A particle in a floor plan of ten rectangles

· · A B C
D E F G ·
H I J · ·

The columns are 3, 2, 1, 4 and 2 wide, and the rows, from the top, 4, 1 and 4 high. Bound the lowest eigenvalue λ of the continuum −∇² in the lettered region, with ψ = 0 on its walls. Is the five-point finite-difference eigenvalue a bound here?

Bounds are rounded outwards (lower ones down, upper ones up). Gaps and percentages come from the printed bounds.

Enlarging the region lowers λ, so the enclosing 12×9 box gives λ ≥ π²(1/144 + 1/81) ≥ 0.1903. Rounding it into a disc of the same area 62 also lowers it (Faber–Krahn), so λ ≥ 2.4048²π/62 ≥ 0.2930. Along a wall-to-wall chord of length ℓ, the kinetic energy is at least π²/ℓ² per unit probability. Summed over the axis-parallel chords through a point, 1/ℓ² is 1/100 + 1/81 = 181/8100 in F; 1/81 + 1/49 = 130/3969 in A; 1/81 + 1/36 = 13/324 in J; 1/100 + 1/25 = 1/20 in D, E and G; 1/49 + 1/25 = 74/1225 in B; 1/36 + 1/25 = 61/900 in H and I; and no less in C. So λ ≥ 181π²/8100 ≥ 0.2205.

The inscribed 6×5 rectangle DEFHIJ gives λ ≤ 61π²/900 ≤ 0.6690. A better trial state mixes the normalized ground states of three rectangles, each extended by zero: u₁ on DEFHIJ (6×5, level 0.6690), u₂ on ABFG (5×5, level 0.7896) and u₃ on ABC (7×4, level 0.8183). Where they overlap, (∫uᵢuⱼ, ∫∇uᵢ·∇uⱼ) is (0.000489, −0.00537) for u₁u₂; (0.798, 0.477) for u₂u₃. These are rounded to the safe side, and ψ = 50u₁ + 3u₂ + u₃ has ∫ψ² ≥ 2514.9347 and ∫|∇ψ|² ≤ 1681.6757, so λ ≤ 0.6687.

Hersch's method gives each shared edge its own number p, and adds p∫ψ² over that edge to the energy on one side and −p∫ψ² on the other, which changes nothing in total. Each rectangle then separates into intervals with these Robin coefficients at their ends (∞ at walls), and λ is at least the lowest rectangle's level. The table gives each interval's two coefficients and its ground state, with rounded constants and coordinates measured within the rectangle, and adds up the exact levels, each rounded down.

rectangle | x ends: ground state | y ends: ground state | level ≥
A | (∞, −0.84): sin(0.682x) | (0.03, ∞): sin(0.411(4−y)) | 0.464 + 0.168 = 0.632
B | (0.84, 0.5): sin(0.469x + 0.51) | (0.88, ∞): sin(0.630(4−y)) | 0.220 + 0.396 = 0.616
C | (−0.5, ∞): (2−x) | (∞, ∞): sin(πy/4) | 0.616
D | (∞, 0.1): sin(0.580x) | (−0.9, ∞): sin(0.542(1−y)) | 0.336 + 0.294 = 0.630
E | (−0.1, −0.66): cosh(0.751x − 0.13) | (−0.57, ∞): sin(1.09(1−y)) | −0.565 + 1.184 = 0.619
F | (0.66, −0.28): sin(0.416x + 0.56) | (0.59, −0.03): cos(0.674y − 0.72) | 0.173 + 0.454 = 0.627
G | (0.28, ∞): sin(0.517(4−x)) | (∞, −0.88): sin(0.593y) | 0.267 + 0.351 = 0.618
H | (∞, −0.08): sin(0.467x) | (∞, 0.9): sin(0.632y) | 0.218 + 0.399 = 0.617
I | (0.08, 0.66): cos(0.525x − 0.15) | (∞, 0.57): sin(0.586y) | 0.275 + 0.342 = 0.617
J | (−0.66, ∞): sin(0.976(1−x)) | (∞, −0.59): sinh(0.579y) | 0.953 − 0.335 = 0.618

Hence λ ≥ 0.616, set by B and C. Subdividing tightens this. Each row below uses the optimal p on its grid for the lower bound, and Rayleigh–Ritz with piecewise biquadratic functions for the upper one. Graded parts grow as 1:3:5:… from both ends.

parts per side | numbers p | functions | lower | upper | gap/upper | time
1 | 12 | 25 | 0.617 | 0.654 | 5.7% | 7 ms
2 equal | 64 | 129 | 0.628 | 0.648 | 3.1% | 20 ms
4 equal | 288 | 577 | 0.6353 | 0.6443 | 1.4% | 40 ms
8 equal | 1216 | 2433 | 0.6393 | 0.6435 | 0.65% | 0.1 s
8 graded | 1216 | 2433 | 0.6412 | 0.6431 | 0.30% | 0.1 s
16 graded | 4992 | 9985 | 0.64244 | 0.64298 | 0.084% | 0.7 s

The certificate's 0.616 closes 92% of the gap between Faber–Krahn's 0.2930 and the upper bound 0.64298.

On a box, the five-point Laplacian always underestimates λ. On this region it gives, in floating point:

spacing | inner points | eigenvalue | verdict
1/2 | 207 | 0.64487 | too high
1/3 | 496 | 0.64477 | too high
1/4 | 909 | 0.64445 | too high
1/6 | 2107 | 0.64400 | too high
1/8 | 3801 | 0.64373 | too high
1/12 | 8677 | 0.64345 | too high

So it is not a lower bound here.